A two-dimensional donor with Rashba and Dresselhaus couplings, in an in-plane Zeeman field

In effective atomic units, H = ½p² − σ_yp_x − 0.25σ_x − 1/r, with Pauli matrices σ. The Rashba and Dresselhaus constants are 0.5 and −0.5, with x along [110]. Enclose E, the second level with even parity under x → −x combined with σ_x, in the 2D continuum.

Bounds are rounded outwards (lower ones down, upper ones up), and each ε up to which W ≥ 0 is proved is rounded down. Gaps and percentages come from the printed numbers.

Without the attraction, H₀ has the lowest band ½p² − √(p_x² + 0.25²). At its minimum the spin makes an angle with the field whose cosine is 0.25, and the energy is E₀ = −1²/2 − 0.25²/2 = −0.53125. Below, a label (m, spin) stands for its normalized projection on the mirror sector, so that m = 0 with ↑ has the spinor (|↑⟩ + |↓⟩)/√2.

Giving 0.2p² to the attraction puts its second level in this sector, n = 3/2, at −(2/9)/0.4. Then the band of H₀ − 0.2p² starts at −1²/1.2 − 0.6·0.25²/2 = −409/480. Together, E ≥ −1.4077.

To prove E ≥ ε, show that H − ε has at most one negative eigenvalue. For a share t of the kinetic energy, write H − ε = [t(p² + λ²)/2 − 1/r] + W. The bracket is diagonal in the Sturmians, which are Coulomb functions with the common exponent λ and ⟨1/r⟩ = 1. Its entries are tλn − 1, with n = radial nodes + |m| + ½, so only the first few are negative. If W ≥ 0, then W ≥ WP(PWP)⁻¹PW for any projector P (Aronszajn), and with P on a few Sturmians that leaves a finite matrix.

Now P takes all Sturmians with n ≤ N. The upper bound is Rayleigh–Ritz's in the same shells, with its own λ, and both are checked in interval arithmetic.
N | functions | λ | t | lower | upper | gap/binding | seconds, given λ
3/2 | 4 | 1.4 | 0.34 | −1.12 | −0.47 | 2.5 | 0.01
5/2 | 9 | 1.4 | 0.25 | −0.95 | −0.66 | 1.1 | 0.009
9/2 | 25 | 1.2 | 0.22 | −0.825 | −0.770 | 0.21 | 0.01
13/2 | 49 | 1.2 | 0.203 | −0.7992 | −0.7908 | 0.032 | 0.02
19/2 | 100 | 1.2 | 0.2 | −0.79491 | −0.79453 | 0.0014 | 0.02
27/2 | 196 | 1.2 | 0.2 | −0.7947341 | −0.7947303 | 1.4e-5 | 0.04
39/2 | 400 | 1.2 | 0.2 | −0.7947325171 | −0.7947325146 | 9.5e-9 | 0.2
The binding energy obeys 0.2634825146 ≤ E₀ − E ≤ 0.2634825171, and relative gaps use its lower end. The earlier lower bound falls short of the best upper one by 233% (shared kinetic energy).

Keeping only the lowest angular momenta, at N = 27/2 and the same λ, with t searched afresh:
max abs(m) | its weight in ψ at N = 39/2 (uncertified) | lower | upper
0 | 0.5019 | −1.56 | −0.47
1 | 0.2085 | −1.13 | −0.67
2 | 0.1718 | −0.94 | −0.749
3 | 0.0605 | −0.871 | −0.776
4 | 0.0382 | −0.813 | −0.7868

At N = 27/2 and λ = 1.2, a small t leaves more Sturmians with tλn < 1, and a large t makes W ≥ 0 fail sooner:
t | 1/(tλ) | W ≥ 0 is proved up to ε = | lower
0.02 | 41.7 | −0.5553 | none found
0.05 | 16.7 | −0.5921 | none found
0.1 | 8.33 | −0.6557 | −0.794748
0.2 | 4.17 | −0.7940 | −0.7947341
0.4 | 2.08 | −1.1401 | −1.141

The best Ritz function's moments (uncertified) are ⟨1/r⟩ ≈ 0.512, ⟨r⟩ ≈ 2.53, ⟨σ_yp_x⟩ ≈ 0.859 and ⟨σ_x⟩ ≈ 0.437.

Other levels, bounded the same way:
sector | level | lower | upper | level − E ≥ | ≤
odd mirror parity | 1 | −2.33180 | −2.33174 | −1.53707 | −1.53700
even mirror parity | 1 | −2.68733 | −2.68730 | −1.89260 | −1.89256

Varying the Zeeman field:
Zeeman field | E₀ | binding at least | at most
0 | −0.5 | 0.22222 | 0.22223
0.125 | −65/128 | 0.24128 | 0.24129
0.25 | −0.53125 | 0.26348 | 0.26349
0.5 | −0.625 | 0.31007 | 0.31008
1 | −1 | 0.33487 | 0.33488